A one-dimensional cluster ABC with contact forces

The real line holds one particle A of mass 4, one particle B of mass 5 and one particle C of mass 5. H = Σpᵢ²/2mᵢ + Σgᵢⱼδ(xᵢ − xⱼ) over three pairs (ħ = 1), where g(AB) = 1, g(AC) = −2 and g(BC) = −2. Is ABC stable, and where is the bottom E of its spectrum?

Decimal bounds, including those on the margin of stability, are rounded outwards (lower ones down, upper ones up). Percentages come from the printed bounds.

A pair of reduced mass μ has the cusp exp(−κ|x|), with κ = −μg: κ(AB) = −1 × 20/9 = −20/9, κ(AC) = 2 × 20/9 = 40/9 and κ(BC) = 2 × 5/2 = 5. So AC is bound at −½ × 40/9 × 2 = −40/9 and BC is bound at −½ × 5 × 2 = −5.

Hall–Post: the internal kinetic energy is the sum of the pairs' relative ones with weights (mᵢ + mⱼ)/14, and each weight divides that pair's energy. Dropping the AB repulsion leaves E ≥ −(40/9)/(9/14) − 5/(5/7) = −1127/81 ≥ −13.9136.

Barta: E is at least the least Hψ/ψ of any positive ψ. The product ψ of the three cusps cancels every δ, and decays in each gap at the rate a = Σκ of the pairs spanning it. With vᵢ = −∂ᵢ ln ψ/mᵢ, the three orderings up to reflection have
ordering | a | v | Hψ/ψ = −Σ½mv² | probability
ABC | 20/9, 85/9 | −5/9, −13/9, 17/9 | −50/81 − 845/162 − 1445/162 = −1195/81 | 5/26
ACB | 20/9, 25/9 | −5/9, −1/9, 5/9 | −50/81 − 5/162 − 125/162 = −115/81 | 17/26
BAC | 25/9, 85/9 | −5/9, −5/3, 17/9 | −125/162 − 50/9 − 1445/162 = −1235/81 | 2/13
The least value, in BAC, proves E ≥ −1235/81 ≥ −15.2470. The probabilities go as 1/Πa, and averaging gives E ≤ −55/9 ≤ −6.1111.

The v need not be a gradient. Squaring ∂ᵢ + mᵢvᵢ proves E ≥ −max Σ½mv² whenever the separation speeds of two neighbours, before and after their exchange, add up to at least −2g: −2 for AB, 4 for AC and 4 for BC. The optimum rounds to this, with v reversed and negated in mirror images.
ordering | v | Σ½mv²
ABC | −0.29, −1.17, 1.39 | 8.4207
ACB | −1.44, −0.15, 1.29 | 8.3637
BAC | −0.25, −1.37, 1.34 | 8.39905
In ACB, for instance, AC has 1.29 + 2.71 = 4 with CAB and CB has 1.44 + 2.56 = 4 with ABC. Hence E ≥ −8.4207.

For an upper bound, let the rate in a gap depend freely on the two groups that it separates: a = 3.7 for A–BC, 4.4 for B–AC and 8.4 for C–AB.
ordering | probability | v | Σ½mv² | contacts Σga
ABC | 0.2667 | −0.925, −0.94, 1.68 | 10.98 | 3.7 − 16.8 = −13.1
ACB | 0.5091 | −0.925, −0.14, 0.88 | 3.696 | −7.4 − 8.8 = −16.2
BAC | 0.2242 | −0.88, −1, 1.68 | 10.99 | 4.4 − 16.8 = −12.4
The unrounded entries give E ≤ −7.2476, and sums of 3, 8 and 24 such functions give −7.4051, −7.5380 and −7.5645 (0.64 s).

Against E ≤ −7.5645, relative gaps are 84% for Hall–Post, 102% for Barta and 11% for the unrounded v, whose bound is −8.3935 (8 ms). Dropping the AB repulsion lowers that to −10.036. Uncertified, the optimum's multipliers (and the trial state) give probability 0.359 (0.465) to ACB, 0.334 (0.289) to ABC and 0.307 (0.246) to BAC, while ⟨δ⟩ is 0.76 (1.70) for AB, 4.12 (3.89) for AC and 4.65 (4.54) for BC.

Thresholds are −5 for A + BC, −40/9 for B + AC and 0 for C + AB. So ABC is stable, by at least 2.5645 and at most 3.3935, against A + BC.